Casimir bounds for Cr₃Ni₂Cu₂ as a pair of butterflies sharing a body site

Sites 1, 2, 3 are Cr³⁺ (s = 3/2); sites 4, 6 are Ni²⁺ (s = 1); sites 5, 7 are Cu²⁺ (s = 1/2). H = Σ J Sᵢ·Sⱼ over 10 bonds (model values, cm⁻¹):
J = −10 on 1–5, 2–5, 2–7, 3–7
J = 8 on 1–4, 2–4, 2–6, 3–6
J = 4 on 1–2, 2–3
Bound E₀, the lowest of its 2304 energies, by splitting H into solvable pieces.

Bounds are rounded outwards (lower ones down, upper ones up). Gaps, the slack and its shares come from the printed numbers.

If H is a sum of pieces, E₀ is at least the sum of their lowest eigenvalues. S(A) sums the spins on the sites A, so S(A)² = Σ s(s+1) + 2Σ Sᵢ·Sⱼ. Two such spins of sizes a and b, coupled to c (written a ⊗ b → c), have S(A)·S(B) = [c(c+1) − a(a+1) − b(b+1)]/2. Images are under (1 3)(4 6)(5 7).

Minimizing each bond, E₀ ≥ −2×4×(3/2)×(3/2 + 1) − 4×8×1×(3/2 + 1) − 4×10×(1/2)×(3/2) = −140. That would need S₂·S(1,3,4,6) = −2×3.75 − 2×2.5 = −12.5, below its minimum −9.

A star is a site with some of its neighbours. A linear program shares the couplings among stars:
  2 S₂·S(1,3,4,6) ≥ −2×(3/2)×(5 + 1) = −18
  2 S₁·S(2,4) ≥ −2×(3/2)×(5/2 + 1) = −10.5; likewise S₃·S(2,6)
  6 S₄·S(1,2) ≥ −6×1×(3 + 1) = −24; likewise S₆·S(2,3)
  −10 S₁·S₅ ≥ −10×(3/2)×(1/2) = −7.5; likewise S₃·S₇
  −10 S₂·S₅ ≥ −10×(3/2)×(1/2) = −7.5; likewise S₂·S₇
Pairs in several pieces get their full J: 2×2 = 4 on 1–2; 6 + 2 = 8 on 1–4, 2–4 (and pairs equivalent by symmetry). So E₀ ≥ −18 − 2×10.5 − 2×24 − 2×7.5 − 2×7.5 = −117. No weights do better: ⟨Sᵢ·Sⱼ⟩ = −2.875 on 1–2, 2–3; −2.375 on 1–4, 3–6; 0.75 on 1–5, 2–5, 2–7, 3–7; −1.625 on 2–4, 2–6 obeys all such inequalities at this energy. But it makes S(1,2,4)² = 9.5 + 2×(−2.875 − 2.375 − 1.625) = −4.25, below its minimum 0.

Adding triangles:
  2 S(1,2,4)² ≥ 0; likewise S(2,3,6)²
  4 S₄·S(1,2) ≥ −4×1×(3 + 1) = −16; likewise S₆·S(2,3)
  −10 S₁·S₅ ≥ −10×(3/2)×(1/2) = −7.5; likewise S₃·S₇
  −10 S₂·S₅ ≥ −10×(3/2)×(1/2) = −7.5; likewise S₂·S₇
Pairs in several pieces get their full J: 2×4 = 8 on 1–4, 2–4 (and pairs equivalent by symmetry). Subtract the squares' s(s+1) terms, 8×3.75 + 4×2 = 38. So E₀ ≥ −2×16 − 2×7.5 − 2×7.5 − 38 = −100. Bicliques such as S(1,2)·S(4,5) gain nothing.

S(A)², S(B)² and S(A)·S(B) commute, so mixed pieces are solvable too, bonded or not:
  8 S₄·S(1,2) + 1.2 S(1,2)² is least at 1 ⊗ 3 → 2: 8×(−4) + 1.2×12 = −17.6 [2 images]
  −10 S₅·S(1,2) + 0.8 S(1,2)² is least at 1/2 ⊗ 3 → 7/2: −10×1.5 + 0.8×12 = −5.4 [2 images]
Pairs in several pieces get their full J: 2.4 + 1.6 = 4 on 1–2 (and pairs equivalent by symmetry). Subtract the squares' s(s+1) terms, 8×3.75 = 30. So E₀ ≥ −2×17.6 − 2×5.4 − 30 = −76.

Any state's mean energy bounds E₀ from above. A collinear state with 4, 6 down frustrates 1–2, 2–3 and gives −4×12 − 4×7.5 + 2×9 = −60. In a coupled state Sᵢ acts as gᵢS(A) (projection theorem), with g = 1 at first. Joining A to B adds the energy K times the product S(A)·S(B), where K = Σ J gᵢgⱼ over the bonds between them:
  Align S(1,2,5) to 7/2: g = 1/7 for s = 1/2 and 3/7 for s = 3/2, inner bonds 4×2.25 − 2×10×0.75 = −6.
  Align S(3,7) to 2: g = 1/4 for s = 1/2 and 3/4 for s = 3/2, inner bonds −10×0.75 = −7.5.
  S(1,2,5) with S₄, 7/2 ⊗ 1 → 5/2: product (8.75 − 15.75 − 2)/2 = −4.5, K = 2×8×(3/7) = 48/7, energy −216/7; g scales by (15.75 − 4.5)/8.75 = 9/7 and −2/7.
  S(1,2,4,5) with S(3,7), 5/2 ⊗ 2 → 9/2: product (24.75 − 8.75 − 6)/2 = 5, K = 4×(27/49)×(3/4) − 10×(1/4)×(27/49) = 27/98, energy 135/98; g scales by (8.75 + 5)/24.75 = 5/9 and 4/9.
  S(1…5,7) with S₆, 9/2 ⊗ 1 → 7/2: product (15.75 − 24.75 − 2)/2 = −5.5, K = 8×(15/49) + 8×(1/3) = 752/147, energy −4136/147.
So E₀ ≤ −6 − 7.5 − 216/7 + 135/98 − 4136/147 < −71.115, with S = 7/2.

method | certified E₀ | relative gap to −74.048
10 bonds | ≥ −140.000 | 89%
+ 69 stars | ≥ −117.000 | 58%
+ 4 triangles | ≥ −100.000 | 35%
+ 2 bicliques | ≥ −100.000 | 35%
4 pieces as above | ≥ −76.000 | 2.6%
SDP, ⟨O†O⟩ ≥ 0 for O linear in the spins (12 moments, <0.1 s) | ≥ −124.718 | 68%
SDP, O quadratic (114 moments, <0.1 s) | ≥ −74.362 | 0.42%
collinear | ≤ −60.000 | 19%
coupled | ≤ −71.115 | 4.0%
diagonalization (blocks ≤ 90, <0.1 s) | −74.049 to −74.048 | 0

Uncertified ⟨Sᵢ·Sⱼ⟩, averaged over images, in the ground state (coupled state in brackets): 2.07 (2.16) on 1–2, −2.00 (−1.88) on 1–4, 0.73 (0.75) on 1–5, −1.87 (−1.81) on 2–4, 0.71 (0.72) on 2–5. The last split's slack, −74.048 + 76 = 1.952, divides among its pieces by how far their means in that state (from unrounded correlations) exceed their minima:
piece | mean | minimum | share with images
8 S₄·S(1,2) + 1.2 S(1,2)² | −16.942 | −17.6 | 67%
−10 S₅·S(1,2) + 0.8 S(1,2)² | −5.08 | −5.4 | 33%

Diagonalization finds S = 7/2 for the ground state. It puts other total spins, led by 5/2, above −73.202, so at least 0.846 cm⁻¹ higher.